Lehmann's bounds on three ¹Σg⁺ levels of Li₂He⁶⁺ (line, R = 1 bohr)

Two electrons move in the continuum around fixed nuclei: Li(1), He and Li(2) lie on a line in that order, with spacing R, where R = 1. In atomic units Ĥ = h₁ + h₂ + 1/r₁₂, with h = −∇²/2 − 3/r_Li(1) − 2/r_He − 3/r_Li(2). Energies omit the nuclear repulsion, 2·6/1 + 9/2 = 16.5. The point group is D∞h, of whose rotations about the z axis only multiples of 45° are used to sort the states. In the sector ¹Σg⁺ (totally symmetric), the levels are E₀ ≤ E₁ ≤ …, with each multiplet counted once. Enclose the lowest few together.

Energy bounds are rounded outwards (lower ones and ρ down, upper ones up), and certified gaps are rounded up. Heights above E₀ and their percentages come from the printed bounds.

The states of h below −1.46 are counted by the eigenvalues above 1 of its Birman–Schwinger kernel. Expanding that in 1950 Sturmians, with a bound on the rest, shows that eigenvalue number 32 is at most 0.972, so there are only 31: 6×σg + 5×σu + 4×πu + 2×πg + 2×δg + δu + φu. Gaussian orbitals |i⟩ approximate those, and πu + 2×σg + πg + 2×σu + δg more allow for correlation. Bounds on their residuals prove h ≥ Σ eᵢ|i⟩⟨i| − 1.46(1 − P), where P projects on all 41. These are the main ones used below, with their radius about the centre of charge, their mean inverse distance from each kind of centre (which shows where they sit) and their e:

orbital | √⟨r²⟩ | ⟨1/r_Li(1)⟩ | ⟨1/r_He⟩ | e
1σg | 0.894 | 1.48 | 1.65 | −8.656
1σu | 1.08 | 1.82 | 1.05 | −7.943
2σg | 0.989 | 1.39 | 1.89 | −5.990
3σg | 1.7 | 0.68 | 0.79 | −3.591
2σu | 2.1 | 0.70 | 0.64 | −3.164
4σg | 2.3 | 0.61 | 0.69 | −2.608

Without repulsion a configuration has its bare energy, the sum of its e. A state with an electron outside P is only known to lie above −8.656 − 1.46 = −10.116, a ceiling on every bound from these orbitals. Bazley's projection restores part of the repulsion: by Cauchy–Schwarz, 1/r₁₂ is at least the operator that is (Q r₁₂ Q)⁻¹ on a set Q of configurations and 0 elsewhere, so that replacement lowers every level.

Alone in Q, a configuration is lifted by 1/⟨r₁₂⟩, which is less than its true ⟨1/r₁₂⟩, while the others stay at their bare energies. The lowest few are:

sector | configuration | bare | ⟨r₁₂⟩ | bare + 1/⟨r₁₂⟩ | ⟨1/r₁₂⟩
¹Σg⁺ | (1σg)² | −8.656 − 8.656 = −17.312 | 1.133 | −16.43 | 1.23
¹Σg⁺ | (1σu)² | −7.943 − 7.943 = −15.886 | 1.329 | −15.13 | 1.26
¹Σg⁺ | 1σg 2σg | −8.656 − 5.990 = −14.646 | 1.111 | −13.75 | 1.47
¹Σg⁺ | 1σg 3σg | −8.656 − 3.591 = −12.247 | 1.808 | −11.69 | 0.715
¹Σg⁺ | (2σg)² | −5.990 − 5.990 = −11.980 | 1.234 | −11.17 | 1.20
¹Σg⁺ | 1σg 4σg | −8.656 − 2.608 = −11.264 | 2.292 | −10.83 | 0.597
¹Σg⁺ | 1σu 2σu | −7.943 − 3.164 = −11.107 | 2.083 | −10.63 | 0.714

That projection supplies a ρ ≤ Eₙ. Take the lowest n Ritz functions ψ of K correlated Gaussians, with upper bounds λ and residuals r = (Ĥ − λ)ψ. If their matrix of (Ĥ − x)(Ĥ − ρ) has k negative eigenvalues, then at least k levels lie between x and ρ, so Eₙ₋ₖ > x. That is Lehmann's bound. Even with half its kinetic energy, h is certified to stay above −14.4. So with T the electrons' kinetic energy and any s > 0, Ĥ + c ≥ (T + s)/2 for c = 28.8 + s/2. Dividing the product by Ĥ + c gives a weighted bound, in which (ρ + c)μ takes the place of ‖r‖² when x is near λ, for a certified μ ≥ 2⟨r|(T + s)⁻¹|r⟩. For comparison, "one by one" estimates the gap from applying that to single functions from the top down, each taking as its ρ the better of the result for the level above and Bazley's bound on it.

¹Σg⁺ has 8·9/2 (σg⊗σg) + 7·8/2 (σu⊗σu) + 5·6/2 (πu⊗πu) + 3·4/2 (πg⊗πg) + 3·4/2 (δg⊗δg) + 1·2/2 (δu⊗δu) + 1·2/2 (φu⊗φu) = 93 configurations. With Q made from the lowest orbitals:

orbitals | size of Q | E₀ ≥ | E₁ ≥ | E₂ ≥ | E₃ ≥
1 | 1 | −16.430 | −15.886 | −14.646 | −12.247
2 | 2 | −16.382 | −14.940 | −14.646 | −12.247
3 | 4 | −16.359 | −14.873 | −13.491 | −12.247
5 | 5 | −16.353 | −14.870 | −13.489 | −12.247
8 | 9 | −16.341 | −14.861 | −13.480 | −11.673
12 | 16 | −16.338 | −14.840 | −13.454 | −11.662
18 | 29 | −16.333 | −14.835 | −13.421 | −11.643
31 | 54 | −16.331 | −14.826 | −13.404 | −11.640
36 | 69 | −16.321 | −14.806 | −13.381 | −11.623
41 | 93 | −16.313 | −14.770 | −13.307 | −11.616

Take n = 3, ρ = −11.616, s = 5 and c = 31.3. In brackets is each Ritz value's gap to its weighted lower bound, with both rounded outwards:

K | λ₀ | λ₁ | λ₂ | seconds
12 | −16.214 (0.564) | −14.610 (0.927) | −13.075 (1.757) | 0.6
24 | −16.263 (0.149) | −14.668 (0.248) | −13.135 (0.536) | 1.5
48 | −16.275 (0.025) | −14.682 (0.034) | −13.153 (0.111) | 3.5
96 | −16.2777 (0.0025) | −14.6843 (0.0041) | −13.157 (0.011) | 11
192 | −16.27795 (0.00020) | −14.68454 (0.00034) | −13.1574 (0.0013) | 41
384 | −16.277965 (0.000021) | −14.684560 (0.000041) | −13.15752 (0.00013) | 170

At K = 384, the certified gaps compare with the estimates from the matrix's diagonal alone:

level | ‖r‖²/(ρ − λ) | unweighted gap | μ(ρ + c)/(ρ − λ) | weighted gap | one by one
E₀ | 0.492/4.661965 ≈ 0.11 | 0.11 | 4.79×10⁻⁶·19.684/4.661965 ≈ 2.0×10⁻⁵ | 0.000021 | 5.0×10⁻⁵
E₁ | 0.599/3.068560 ≈ 0.20 | 0.20 | 6.17×10⁻⁶·19.684/3.068560 ≈ 4.0×10⁻⁵ | 0.000041 | 7.3×10⁻⁵
E₂ | 0.485/1.54152 ≈ 0.31 | 0.32 | 9.25×10⁻⁶·19.684/1.54152 ≈ 0.00012 | 0.00013 | 0.00012

level | leading configurations (uncertified) | best enclosure | height above E₀
E₀ | (1σg)² 90%, (1σu)² 8% | [−16.277986, −16.277965] | —
E₁ | (1σu)² 81%, (1σg)² 9% | [−14.684601, −14.684560] | [1.593364, 1.593426] (±0.0019%)
E₂ | 1σg 2σg 89%, (1σu)² 8% | [−13.15765, −13.15752] | [3.120315, 3.120466] (±0.0024%)